The head of the 3 ← 0 band of ¹⁰B¹³⁰Te

For the ²Σ⁺ state of ¹⁰B¹³⁰Te, with electron spin ignored, let ρ = r/(1.97 Å) > 0 be the scaled bond length and z = 1 − 1/ρ. At rotational quantum number J, in cm⁻¹,

H_J = 0.4672(−d²/dρ² + J(J + 1)/ρ²) + V, V = 380900z² − 393000z³ − 714000z⁴ − 394000z⁵ + 14000000z⁶.

The constant B = 0.4672 belongs to the reduced mass 9.2964 u. V was fitted to CCSD(T)/def2-TZVPP energies from 1.73 to 2.32 Å (rms error 4 cm⁻¹ about its unrounded minimum) and made to keep a single well outside that range; the rounded numbers define H_J.

Its eigenvalues are E(v, J), v = 0, 1, …. The R branch has lines R(J) = E(3, J + 1) − E(0, J). Find a J at which they stop rising and turn back, and prove it. All claims are about this model, not about experiment.

Bounds, including derived ones, are rounded outwards (lower ones down, upper ones up). Widths come from the rounded bounds, not all of which are printed.

An uncertified grid solution has rotational constants B₀ = 0.465614 and B₃ = 0.455900. With m = J + 1 the lines are then near 2471.21 + 0.921514m − 0.009714m², highest at J ≈ 46.4. The centrifugal term −4Dm³, with D = 0.4672²/380900 = 5.73×10⁻⁷, moves this to 45.7, and the grid's own lines peak at J = 45. A proof needs opposite signs for

R(45) − R(44) = E(3, 46) − E(3, 45) − E(0, 45) + E(0, 44),
R(46) − R(45) = E(3, 47) − E(3, 46) − E(0, 46) + E(0, 45).

Upper bounds alone decide neither. Sharp lower bounds up to v = 3 need a rough one on v = 4. Sturm's theorem gives V ≥ 291800(z − 0.0023)² − 7 on z < 1. This Kratzer potential has the exact levels 291800·0.9977²·(1 − g/n²) − 7, with g = 291800/0.4672 = 624571.918 and n = v + ½ + √(g + (J + ½)²). Hence E(4, 44) ≥ 4175.2 (n = 796.050483), E(4, 45) ≥ 4216.1 (n = 796.107332), E(4, 46) ≥ 4257.9 (n = 796.165439) and E(4, 47) ≥ 4300.5 (n = 796.224806).

At J = 46, the 4 functions ρ^(885.5 + k) exp(−876ρ), k = 0, 1, 2, 3, have Ritz values θ = 1424.3782, 2251.3474, 3068.4292, 3875.9342, rounded up. The residuals (H − θᵢ)φᵢ of the Ritz vectors have the Gram matrix

G ≈ [19.5770, −117.033, 6.30202, 11.3033; −117.033, 716.699, −201.012, 53.9887; 6.30202, −201.012, 1770.67, −435.056; 11.3033, 53.9887, −435.056, 3432.09].

The distances to 4257.9 are d = 2833.52, 2006.55, 1189.47, 381.966. Lehmann's lower bounds are the eigenvalues of the matrix form of Temple's formula,

θᵢδᵢⱼ − Gᵢⱼ/√(dᵢdⱼ) ≈ [1424.3712, 0.0491, −0.0034, −0.0109; 0.0491, 2250.9902, 0.1301, −0.0617; −0.0034, 0.1301, 3066.9406, 0.6454; −0.0109, −0.0617, 0.6454, 3866.9488],

namely E(0, 46) ≥ 1424.3712, E(1, 46) ≥ 2250.9901, E(2, 46) ≥ 3066.9400 and E(3, 46) ≥ 3866.9493.

The table's first two rows take their upper bounds from ρ^885.5 to ρ^888.5, times exp(−876ρ), and each later row adds one power at either end. Widths of enclosures are relative to 2B = 0.9344, the spacing of lines near the band's origin. Bounds that are not printed are kept to 7 decimals. Lehmann's times leave out optimizing the Kratzer potential and the exponents.

lower bounds | width of E(0, 46) | width of E(3, 46) | R(45) − R(44) | R(46) − R(45) | time
Kratzer | 6850% | 36200% | [−402, 403] | [−402, 403] | 300 ms
Lehmann, 4 functions | 0.75% | 962% | [−9, 10] | [−10, 10] | 30 ms
Lehmann, 6 functions | 0.0033% | 931% | [−9, 9] | [−9, 9] | 30 ms
Lehmann, 8 functions | 1.1×10⁻⁵% | 1.5% | [0.004, 0.032] | [−0.017, 0.012] | 40 ms
Lehmann, 10 functions | 1.1×10⁻⁵% | 0.13% | [0.0165, 0.0190] | [−0.0040, −0.0014] | 60 ms
Lehmann, 12 functions | 1.1×10⁻⁵% | 0.00080% | [0.017772, 0.017788] | [−0.002661, −0.002645] | 60 ms

Both signs are first decided with 10 functions. The last row gives

J | E(0, J) | E(3, J + 1) | R(J)
44 | [1340.0645530, 1340.0645531] | [3832.8063279, 3832.8063352] | [2492.7417748, 2492.7417822]
45 | [1381.7599037, 1381.7599038] | [3874.5194586, 3874.5194661] | [2492.7595548, 2492.7595624]
46 | [1424.3721683, 1424.3721684] | [3917.1290700, 3917.1290779] | [2492.7569016, 2492.7569096]

So the R branch of ¹⁰B¹³⁰Te turns back at J = 45, about 21.5 cm⁻¹ above the band's origin. The rigid estimate 46.4 is 1 line too late, and the corrected one, 45.7, is 1 line too late.

Gaps and ratios use the printed bounds unless stated. Intermediate decimals and uncertified values are each rounded from full precision, but the formula for the lines and both estimates of J use the printed constants.